Band minimum with Rashba spin–orbit coupling and a Zeeman term, in a square lattice with plane group p4mm

A spin-½ particle in the infinite plane has H = p² + p₁σy − p₂σx + 0.4 σz + V, where p₁ and p₂ are the components of −i∇ along ∇x and across it (on the side of ∇y), and

V = 2 C₁ + C₂
C₁ = cos x cos y
C₂ = cos 2x cos y + cos x cos 2y

Lengths are in units of a/2π and energies of (2πħ/a)²/2m, for a square of side a. Reciprocal vectors G = (h, j) have integer entries, and |G|² = h² + j². Bound its least energy E₁ over all Bloch vectors.

Bounds are rounded outwards (lower ones down, upper ones up), and squared distances are rounded up. Percentages come from the printed numbers.

Term by term V ≥ −(2×1 + 1×2) = −4, and subdividing the cell proves V ≥ v = −2.13. First bound E₀, the least energy of p² + V, whose eigenfunction is positive and so fully symmetric.

function | t = p² | mean square
f₁ = 1 | 0 | 1
f₂ = cos x + cos y | 1 | 1
f₃ = cos x cos y | 2 | 1/4
f₄ = cos 2x + cos 2y | 4 | 1
f₅ = cos 2x cos y + cos x cos 2y | 5 | 1/2
f₆ = cos 2x cos 2y | 8 | 1/4
f₇ = cos 3x + cos 3y | 9 | 1
f₈ = cos 3x cos 2y + cos 2x cos 3y | 13 | 1/2

C₁f₁ = f₃
C₂f₁ = f₅
Vf₁ = 2 f₃ + f₅
C₁f₃ = (1/4) f₁ + (1/4) f₄ + (1/4) f₆
C₂f₃ = (1/4) f₂ + (1/4) f₅ + (1/4) f₇ + (1/4) f₈
Vf₃ = 0.5 f₁ + 0.25 f₂ + 0.5 f₄ + 0.25 f₅ + 0.5 f₆ + 0.25 f₇ + 0.25 f₈

Orthogonal to f₁ and f₃, p² + V ≥ t + v ≥ 1 − 2.13 = −1.13. So E = −1.253 is a lower bound if the Schur complement of p² + V − E on f₁ and f₃ is nonnegative. Each other function lowers that by at most the product of its couplings over t + v − E, which leaves [[a, b], [b, c]], with
a = 1.253 − 0.5/4.123 ≥ 1.1317
c = 0.81325 − 0.0625/0.123 − 0.25/3.123 − 0.03125/4.123 − 0.0625/7.123 − 0.0625/8.123 − 0.03125/12.123 ≥ 0.1984
|b| = |0.5 − 0.125/4.123| ≤ 0.4697
As a > 0 and ac ≥ b², E₀ ≥ −1.253. From above, f₁ + u f₃ has energy (u + 0.5 u²)/(1 + 0.25 u²), and u = −0.83 gives E₀ ≤ −0.414. More functions give −0.5291 ≤ E₀ ≤ −0.5290.

Without V the least energy is min [p² − √(p² + 0.16)] = −0.41, so E₁ ≥ −2.540. Multiplying the minimizing spinor plane wave by that eigenfunction gives E₁ ≤ E₀ − 0.41 ≤ −0.939. Completing squares, H = (p₁ + 0.5σy)² + (p₂ − 0.5σx)² − 0.5 + 0.4σz + V. A gauge field, even a matrix one, can't bring the kinetic energy below that of the spinor's modulus, so this diamagnetic inequality gives E₁ ≥ E₀ − 0.5 − 0.4 ≥ −1.430. Or give a share s of p² to the spin terms and the rest to V, and add the two parts' least energies. These rows include the best of s = 0.1, 0.2, …, 0.9:

s | spin part ≥ | lattice part ≥ | E₁ ≥
0.3 | −0.882 | −0.693 | −1.575
0.5 | −0.580 | −0.859 | −1.439
0.7 | −0.470 | −1.104 | −1.574

V's symmetries, with the spin turned to match and time reversed for each reflection, leave 1/8 of the zone, a triangle with corners Γ = (0, 0), X = (1/2, 0) and M = (1/2, 1/2). Keep 138 spinor waves, and use H ≥ p² − |p| − 2.53 on the rest, with |p| ≥ |G| − max |k|, in a Schur complement at energy 0.5, to get a lower matrix. Cut the domain into cells, and let μ be the lower matrix's least eigenvalue at k, which is at most the lowest band there. For any point c, μ − |k − c|² is concave in k, so its least value at the corners bounds the whole cell. With rounded entries, eight triangles give E₁ ≥ −1.114:

corners | μ there | c | squared distance to c | least difference
Γ, (1/4, 0), (1/8, 1/8) | −1.087, −1.091, −1.089 | (0.13, 0) | 0.017, 0.015, 0.016 | −1.106
(1/8, 1/8), (1/4, 0), (1/4, 1/4) | −1.089, −1.091, −1.094 | (0.25, 0.13) | 0.016, 0.017, 0.015 | −1.109
(1/4, 0), (3/8, 1/8), (1/4, 1/4) | −1.091, −1.094, −1.094 | (0.26, 0.13) | 0.017, 0.014, 0.015 | −1.109
(1/4, 0), X, (3/8, 1/8) | −1.091, −1.091, −1.094 | (0.38, 0.01) | 0.017, 0.015, 0.014 | −1.108
(1/4, 1/4), (3/8, 1/8), (1/2, 1/4) | −1.094, −1.094, −1.097 | (0.38, 0.25) | 0.017, 0.016, 0.015 | −1.112
(1/4, 1/4), (1/2, 1/4), (3/8, 3/8) | −1.094, −1.097, −1.098 | (0.38, 0.26) | 0.017, 0.015, 0.014 | −1.112
(3/8, 1/8), X, (1/2, 1/4) | −1.094, −1.091, −1.097 | (0.5, 0.14) | 0.016, 0.020, 0.013 | −1.111
(3/8, 3/8), (1/2, 1/4), M | −1.098, −1.097, −1.098 | (0.5, 0.38) | 0.016, 0.017, 0.015 | −1.114

Ritz's value at M gives E₁ ≤ −1.09754. The slack is the distance to the best upper bound, as a share of E₀ − E₁ ≈ 0.569. Now bisect the worst cell repeatedly, each half keeping its parent's bound if that is better. Here the corner values and distances aren't rounded.

method | E₁ ≥ | slack | time
diamagnetic | −1.430 | 58% | –
sharing, s = 0.5 | −1.439 | 60% | –
one triangle | −1.218 | 21% | 24 ms
eight triangles | −1.113 | 2.7% | 0.2 s
30 triangles | −1.1001 | 0.45% | 0.9 s
120 triangles | −1.09783 | 0.051% | 3.6 s

So −1.09783 ≤ E₁ ≤ −1.09754. At Γ the band is at least −1.087, so the minimum isn't there. The spin terms gain between 1.38 and 1.39 times what they do without V. At other couplings:

spin–orbit terms times | E₀ − E₁ | without V | a near-best k
0.5 | [0.433, 0.435] | 0.400 | (0, 0)
1 | [0.568, 0.569] | 0.410 | (0.50, 0.50)
1.5 | [0.981, 0.982] | 0.634 | (0, 0)